Local energies for two electrons on a graph of six sites and seven bonds

The bonds ⟨ij⟩ are 1–2, 2–3, 2–4, 2–5, 2–6, 4–6, 5–6. An up and a down electron hop with amplitude −t, and have energy U on the same site and V on bonded sites. Enclose the lowest eigenvalue E₀ for
  (a) t = 1; U = 3; V = 2
  (b) t = 3; U = 3; V = 1

Bounds are rounded outwards (lower ones down, upper ones up). Percentages come from the rounded numbers as printed.

(a) Let ψ depend on the particles' sites, in the order named. No off-diagonal element is positive, so by Perron–Frobenius some ground state is nonnegative and has every symmetry. Up to the site permutations (1 3) and (4 5), and exchanging the electrons, the amplitudes (with their weights) are ψ₁ on [1,1] (2), ψ₂ on [1,2] (4), ψ₃ on [1,3] (2), ψ₄ on [1,4] (8), ψ₅ on [1,6] (4), ψ₆ on [2,2] (1), ψ₇ on [2,4] (4), ψ₈ on [2,6] (2), ψ₉ on [4,4] (2), ψ₁₀ on [4,5] (2), ψ₁₁ on [4,6] (4), ψ₁₂ on [6,6] (1). The weight w counts the configurations that share an amplitude. H is symmetric for the squared norm Σ wψ², and ⟨H⟩ = Σ wψ(Hψ)/Σ wψ². On the amplitudes, H acts as
  (Hψ)₁ = 3ψ₁ − 2ψ₂
  (Hψ)₂ = −ψ₁ + 2ψ₂ − ψ₃ − 2ψ₄ − ψ₅ − ψ₆
  (Hψ)₃ = −2ψ₂
  (Hψ)₄ = −ψ₂ − ψ₅ − ψ₇
  (Hψ)₅ = −ψ₂ − 2ψ₄ − ψ₈
  (Hψ)₆ = −4ψ₂ + 3ψ₆ − 4ψ₇ − 2ψ₈
  (Hψ)₇ = −2ψ₄ − ψ₆ + 2ψ₇ − ψ₈ − ψ₉ − ψ₁₀ − ψ₁₁
  (Hψ)₈ = −2ψ₅ − ψ₆ − 2ψ₇ + 2ψ₈ − 2ψ₁₁ − ψ₁₂
  (Hψ)₉ = −2ψ₇ + 3ψ₉ − 2ψ₁₁
  (Hψ)₁₀ = −2ψ₇ − 2ψ₁₁
  (Hψ)₁₁ = −ψ₇ − ψ₈ − ψ₉ − ψ₁₀ + 2ψ₁₁ − ψ₁₂
  (Hψ)₁₂ = −2ψ₈ − 4ψ₁₁ + 3ψ₁₂
The row sums are 1, −4, −2, −3, −4, −7, −5, −6, −1, −4, −3, −3, so E₀ ≥ −7 (Gershgorin).

For any positive ψ, the lowest level is a weighted average of the entry-by-entry ratios Hψ/ψ, as the overlap of ψ with that nonnegative ground state shows. So the least ratio is a lower bound (Barta), while ⟨H⟩ is an upper bound. ψ = (1, 3, 2, 3, 4, 6, 5, 6, 3, 5, 4, 4) gives Hψ = (−3, −13, −6, −12, −15, −26, −20, −24, −9, −18, −15, −16), with ratios of about −3, −4.33, −3, −4, −3.75, −4.33, −4, −4, −3, −3.6, −3.75, −4. The least gives E₀ ≥ −13/3 ≥ −4.3334, and ⟨H⟩ = (−6 − 156 − 24 − 288 − 240 − 156 − 400 − 288 − 54 − 180 − 240 − 64)/(2 + 36 + 8 + 72 + 64 + 36 + 100 + 72 + 18 + 50 + 64 + 16) = −1048/269 ≤ −3.8959.

ψ = (3, 10, 5, 10, 12, 20, 15, 18, 8, 13, 11, 12) gives Hψ = (−11, −40, −20, −37, −48, −76, −60, −72, −28, −52, −44, −44), with ratios of about −3.67, −4, −4, −3.7, −4, −3.8, −4, −4, −3.5, −4, −4, −3.67. The least gives E₀ ≥ −4, and ⟨H⟩ = (−66 − 1600 − 200 − 2960 − 2304 − 1520 − 3600 − 2592 − 448 − 1352 − 1936 − 528)/(18 + 400 + 50 + 800 + 576 + 400 + 900 + 648 + 128 + 338 + 484 + 144) = −9553/2443 ≤ −3.9103.

Hence −4 ≤ E₀ ≤ −3.9103, a gap of 2.3% of the trial energy's depth below the best unsymmetrized configuration (at 0). Numerically (uncertified) E₀ ≈ −3.9137, so the lower bound has 96% of the slack.

(b) Now
  (Hψ)₁ = 3ψ₁ − 6ψ₂
  (Hψ)₂ = −3ψ₁ + ψ₂ − 3ψ₃ − 6ψ₄ − 3ψ₅ − 3ψ₆
  (Hψ)₃ = −6ψ₂
  (Hψ)₄ = −3ψ₂ − 3ψ₅ − 3ψ₇
  (Hψ)₅ = −3ψ₂ − 6ψ₄ − 3ψ₈
  (Hψ)₆ = −12ψ₂ + 3ψ₆ − 12ψ₇ − 6ψ₈
  (Hψ)₇ = −6ψ₄ − 3ψ₆ + ψ₇ − 3ψ₈ − 3ψ₉ − 3ψ₁₀ − 3ψ₁₁
  (Hψ)₈ = −6ψ₅ − 3ψ₆ − 6ψ₇ + ψ₈ − 6ψ₁₁ − 3ψ₁₂
  (Hψ)₉ = −6ψ₇ + 3ψ₉ − 6ψ₁₁
  (Hψ)₁₀ = −6ψ₇ − 6ψ₁₁
  (Hψ)₁₁ = −3ψ₇ − 3ψ₈ − 3ψ₉ − 3ψ₁₀ + ψ₁₁ − 3ψ₁₂
  (Hψ)₁₂ = −6ψ₈ − 12ψ₁₁ + 3ψ₁₂
The row sums are −3, −17, −6, −9, −12, −27, −20, −23, −9, −12, −14, −15, so E₀ ≥ −27.

ψ = (1, 2, 1, 2, 2, 4, 3, 4, 2, 2, 3, 3) gives Hψ = (−9, −34, −12, −21, −30, −72, −54, −65, −30, −36, −39, −51), with ratios −9, −17, −12, −10.5, −15, −18, −18, −16.25, −15, −18, −13, −17. The least gives E₀ ≥ −18, and ⟨H⟩ = (−18 − 272 − 24 − 336 − 240 − 288 − 648 − 520 − 120 − 144 − 468 − 153)/(2 + 16 + 2 + 32 + 16 + 16 + 36 + 32 + 8 + 8 + 36 + 9) = −1077/71 ≤ −15.1690.

ψ = (3, 7, 3, 5, 6, 17, 12, 15, 7, 9, 10, 12) gives Hψ = (−33, −110, −42, −75, −96, −267, −192, −240, −111, −132, −155, −174), with ratios of about −11, −15.71, −14, −15, −16, −15.71, −16, −16, −15.86, −14.67, −15.5, −14.5. The least gives E₀ ≥ −16, and ⟨H⟩ = (−198 − 3080 − 252 − 3000 − 2304 − 4539 − 9216 − 7200 − 1554 − 2376 − 6200 − 2088)/(18 + 196 + 18 + 200 + 144 + 289 + 576 + 450 + 98 + 162 + 400 + 144) = −6001/385 ≤ −15.5870.

Hence −16 ≤ E₀ ≤ −15.5870, a gap of 2.6% of the trial energy's depth below the best unsymmetrized configuration (at 0). Numerically E₀ ≈ −15.6086, so the lower bound has 95% of the slack.